Is Seidl's plan optimal for four particles with a Lorentzian repulsion?

On a continuous line, the unit cells from x = 0 to 7 have constant densities ρ = A 0.95, B 0.95, C 0.75, D 0.45, E 0.35, F 0.3, G 0.25. Pairs at distance d repel with w = 2.25/(d² + 2.25). V is the least mean repulsion of any plan, a joint distribution of the 4 positions with density ρ.

Bounds on V are rounded outwards (lower ones down, upper ones up), and percentages come from the printed numbers. Numbers after “at least” are rounded down, and those after “within” up, as is the constant κ.

With ∫xρ = 10.2 and ∫x²ρ ≈ 39.63, the mean d² of a pair is at most about (2/3)(39.63 − 104.04/4) = 9.08, which would need a fixed centre of mass. As w is falling and convex in d², V ≥ 1.191.

The running totals of ρ are 0.95, 1.9, 2.65, 3.1, 3.45, 3.75, 4. Seidl's plan puts particles where they reach t, t + 1, t + 2 and t + 3, for t uniform in (0, 1), moving linearly through
t | positions | repulsion, at the unrounded positions
0 | 0, 1.05, 2.13, 3.78 | 2.482
0.1 | 0.11, 1.16, 2.27, 4 | 2.417
0.45 | 0.47, 1.53, 2.73, 5 | 2.144
0.65 | 0.68, 1.74, 3, 5.67 | 2.001
0.75 | 0.79, 1.84, 3.22, 6 | 1.905
0.9 | 0.95, 2, 3.56, 6.6 | 1.758
0.95 | 1, 2.07, 3.67, 6.8 | 1.713
1 | 1.05, 2.13, 3.78, 7 | 1.670
Integrating over t gives V ≤ 2.09511. The plan would be optimal if w were convex in d, but w is concave below d ≈ 0.866. The tangent at d = 1.5 stays under w down to 0, and using it on that stretch makes w convex and gives V ≥ 2.06619. The two differ because neighbours come within 1.06.

A plan on cell centres becomes a continuous one, with the same distances, when all particles slide together across their cells. This one gives V ≤ 2.189:
probability | cells | d | repulsion, rounded
0.1 | ABCD | 1, 2, 3, 1, 2, 1 | 0.6923 + 0.3600 + 0.2000 + 0.6923 + 0.3600 + 0.6923 = 2.9969
0.35 | ABCE | 1, 2, 4, 1, 3, 2 | 0.6923 + 0.3600 + 0.1233 + 0.6923 + 0.2000 + 0.3600 = 2.4279
0.2 | ABCF | 1, 2, 5, 1, 4, 3 | 0.6923 + 0.3600 + 0.0826 + 0.6923 + 0.1233 + 0.2000 = 2.1505
0.1 | ABDF | 1, 3, 5, 2, 4, 2 | 0.6923 + 0.2000 + 0.0826 + 0.3600 + 0.1233 + 0.3600 = 1.8182
0.1 | ABDG | 1, 3, 6, 2, 5, 3 | 0.6923 + 0.2000 + 0.0588 + 0.3600 + 0.0826 + 0.2000 = 1.5937
0.1 | ACDG | 2, 3, 6, 1, 4, 3 | 0.3600 + 0.2000 + 0.0588 + 0.6923 + 0.1233 + 0.2000 = 1.6344
0.05 | BBDG | 0, 2, 5, 2, 5, 3 | 1.0000 + 0.3600 + 0.0826 + 0.3600 + 0.0826 + 0.2000 = 2.0852

For a lower bound, take any plan and round each coordinate up or down at random, independently and without bias, to a mesh of spacing h. That adds a variance of h²/6 on average, so if w″ ≤ κ the repulsion rises by at most κh²/6 for each pair, or κh² in all. Here w″ peaks at d² = 2.25, and κ = 0.223 suffices. Whatever the plan, each cell's weight goes equally to its ends, giving node occupations m. So for any potential u on the nodes, the rounded plan costs at least the mesh bound, Σmu + min(repulsion − Σu), minimized over all their configurations. For h = 1, with an optimal u rounded:
x = 0, 1, 2, 3, 4, 5, 6, 7: m = 0.475, 0.95, 0.85, 0.6, 0.4, 0.325, 0.275, 0.125; u = 0.834, 1.35, 1.435, 1.127, 0.711, 0.402, 0.141, 0
Rounded down, Σmu is 4.0284 and the minimum is −1.9035, with particles at 0, 2, 2 and 5.

Finer meshes, with upper bounds from sliding plans across cells of side h (the best of which stands for V in gap/V), give
h | nodes | mesh bound | κh², rounded up | V ≥ | V ≤ | gap/V | time
1 | 8 | 2.124 | 0.223 | 1.901 | 2.189 | 14% | 0.01 s
1/2 | 15 | 2.104 | 0.056 | 2.048 | 2.125 | 3.7% | 0.02 s
1/4 | 29 | 2.0963 | 0.0140 | 2.0823 | 2.1035 | 1.0% | 0.05 s
1/8 | 57 | 2.0952 | 0.0035 | 2.0917 | 2.0972 | 0.26% | 0.5 s
1/16 | 113 | 2.09507 | 0.00088 | 2.09419 | 2.09545 | 0.060% | 6 s

The best of these bounds are 2.09419 ≤ V ≤ 2.09511, so Seidl's plan is within 0.044%, but not proved optimal. Changing the range in w = s/(d² + s), and taking the better of the mesh h = 1/8 and the bounds from Seidl's plan:
s | V ≥ | V ≤ | Seidl's plan | which is
0.25 | 0.4445 | 0.4446 | 0.4446 | optimal, as the tangent at d = 0.5 leaves w unchanged at all its distances
1 | 1.2993 | 1.2994 | 1.2994 | optimal, as the tangent at d = 1 leaves w unchanged at all its distances
6.25 | 3.2564 | 3.2593 | 3.2664 | too high by at least 0.21%
20.25 | 4.4956 | 4.4971 | 4.5296 | too high by at least 0.72%